Ising model on the breathing kagome lattice: how to share the energy among clusters

The infinite breathing kagome lattice has sites (0,0), (2,0), (0,2), repeated with periods (5,0) and (0,5), with metric R² = x² + xy + y². Each site has a spin σ = ±1, and H = Σ J σᵢσⱼ − Σ h σᵢ, counting each pair once, with couplings labelled by symmetry class.

class | R² | example | pairs per site
1 | 4 | (0,0) to (2,0) | 1
2 | 9 | (−3,0) to (0,0) | 1
3 | 19 | (−3,0) to (0,2) | 2
4′ | 25 | (0,2) to (5,2) | 1

Bound the ground-state energy per site, E₀, for (J₁, J₂, J₃, J₄′, h) = (8, 3, 1, 1, 6), (4, 1, −1, 1, 2) and (4, 1, 1, 1, 1).

With spatial averages M = ⟨σ⟩ and C = ⟨σᵢσⱼ⟩, the energy per site is E = J₁C₁ + J₂C₂ + 2J₃C₃ + J₄′C₄′ − hM. If a cluster's energy ε averages to E over its symmetry images, then E₀ ≥ min ε. Equal shares divide each coefficient by the number of such terms in the cluster. Optimized shares, from a linear program, move weight between terms that are congruent under the lattice's symmetries. Consistent marginals also allow differences of congruent products that are not in H, which average to zero too. Every bound is checked exactly on all states. The clusters need not be nested, and a site's letter also stands for its value.

sites | cluster | terms in M, C₁, C₂, C₃, C₄′ | states up to symmetry
6 | a (2,0), b (5,0), c (0,2), d (5,2), e (0,5), f (2,5) | 6, 3, 3, 6, 3 | 16
7 | a (5,−3), b (2,0), c (5,0), d (0,2), e (5,2), f (0,5), g (2,5) | 7, 3, 5, 6, 3 | 72
9 | a (0,0), b (2,0), c (5,0), d (7,0), e (0,2), f (5,2), g (0,5), k (2,5), l (0,7) | 9, 9, 3, 6, 3 | 104
12 | a (5,−3), b (0,0), c (2,0), d (5,0), e (7,0), f (0,2), g (5,2), k (−3,5), l (0,5), m (2,5), o (5,5), p (0,7) | 12, 9, 9, 12, 3 | 752

The 6-site cluster can be checked by hand. The table below lists its states up to symmetry, with their sums of the terms in M, C₁, C₂, C₃, C₄′, and their energies.
For (8, 3, 1, 1, 6), equal shares for (M, C₁, C₂, C₃, C₄′) are (−1, 8/3, 1, 1/3, 1/3), which gives ε₁ ≥ −10.
For (4, 1, −1, 1, 2), equal shares are (−1/3, 4/3, 1/3, −1/3, 1/3), which gives ε₂ ≥ −8.
For (4, 1, 1, 1, 1), equal shares are (−1/6, 4/3, 1/3, 1/3, 1/3), which gives ε₃ ≥ −4.

abcdef | sums of its terms | 3ε₁ | 3ε₂ | 6ε₃
++++++ | 6, 3, 3, 6, 3 | 24 | 6 | 42
+++++− | 4, 1, 1, 2, 1 | 2 | 0 | 12
++++−− | 2, 3, −1, −2, −1 | 12 | 10 | 14
+++−+− | 2, −1, 3, −2, −1 | −8 | −2 | −10
+++−−+ | 2, −1, −1, 2, −1 | −16 | −10 | −10
+++−−− | 0, 1, 1, −2, −3 | 6 | 4 | 0
++−−++ | 2, −1, −1, −2, 3 | −16 | −2 | −10
++−−+− | 0, −3, 1, −2, 1 | −22 | −8 | −24
++−−−− | −2, −1, 3, −2, −1 | 4 | 2 | −6
+−++−− | 0, 1, −3, −2, 1 | −2 | 4 | 0
+−+−−− | −2, 3, −1, −2, −1 | 24 | 14 | 18
+−−++− | 0, −3, −3, 6, −3 | −30 | −24 | −24
+−−+−− | −2, −1, −1, 2, −1 | −4 | −6 | −6
+−−−−+ | −2, −1, −1, −2, 3 | −4 | 2 | −6
+−−−−− | −4, 1, 1, 2, 1 | 26 | 8 | 20
−−−−−− | −6, 3, 3, 6, 3 | 60 | 18 | 54

For (8, 3, 1, 1, 6), take σ = −1 only where x ≡ 2 mod 5 (3-site cell). Its moments (M, C₁, C₂, C₃, C₄′) are (1/3, −1/3, −1/3, −1/3, 1), so E₀ ≤ −16/3. The table gives a lowest state of each cluster under equal shares, and its lower bounds. Gaps, in brackets, are relative to the ordering energy (a uniformly random configuration’s energy minus this one’s), 16/3. Consistent marginals gain nothing over optimized shares on these clusters. An entry “same” repeats the bound to its left.

sites | lowest state | equal | optimized
6 | +−−++− | −10 (88%) | same
7 | +−−+++− | −1028/105 (84%) | −26/3 (63%)
9 | ++−+−++−+ | −20/3 (25%) | −16/3
12 | +++−+−+++−++ | −17/3 (6.3%) | −16/3

So E₀ = −16/3. On 7 sites equal shares pick +−−+++−, which, averaged over the cluster's symmetries, gives ⟨a⟩ = 1 but ⟨f⟩ = 0, although these are congruent.

For (4, 1, −1, 1, 2), take σ = −1 only where x − y ≡ 0, 7, 8 mod 15 (9-site cell). Its moments are (1/3, −1/3, −1/3, 1, −1/3), so E₀ ≤ −14/3. Gaps, in brackets, are relative to the ordering energy, 14/3. Consistent marginals gain nothing over optimized shares on these clusters.

sites | lowest state | equal | optimized
6 | +−−++− | −8 (71%) | same
7 | ++−−++− | −276/35 (69%) | −50/9 (19%)
9 | ++−+−++−+ | −6 (29%) | −14/3
12 | +++−+−+++−++ | −17/3 (21%) | −14/3

So E₀ = −14/3. On 7 sites equal shares pick ++−−++−, which gives ⟨ab⟩ = 0 but ⟨df⟩ = −1.

For (4, 1, 1, 1, 1), take σ = −1 only where 2x + y ≡ 0, 4, 9 mod 10 (6-site cell). Its moments are (0, −1/3, −1/3, −1/3, 1/3), so E₀ ≤ −2. Gaps, in brackets, are relative to the ordering energy, 2. Consistent marginals gain nothing over optimized shares on these clusters.

sites | lowest state | equal | optimized
6 | ++−−+− | −4 (100%) | same
7 | +−−+++− | −491/105 (134%) | −4 (100%)
9 | +++−−+−−+ | −25/9 (39%) | −2
12 | ++−+−−++−++− | −55/18 (53%) | −2

So E₀ = −2.

The linear programs for the two largest clusters took 0.05 s on 9 sites and 0.3 s on 12 sites.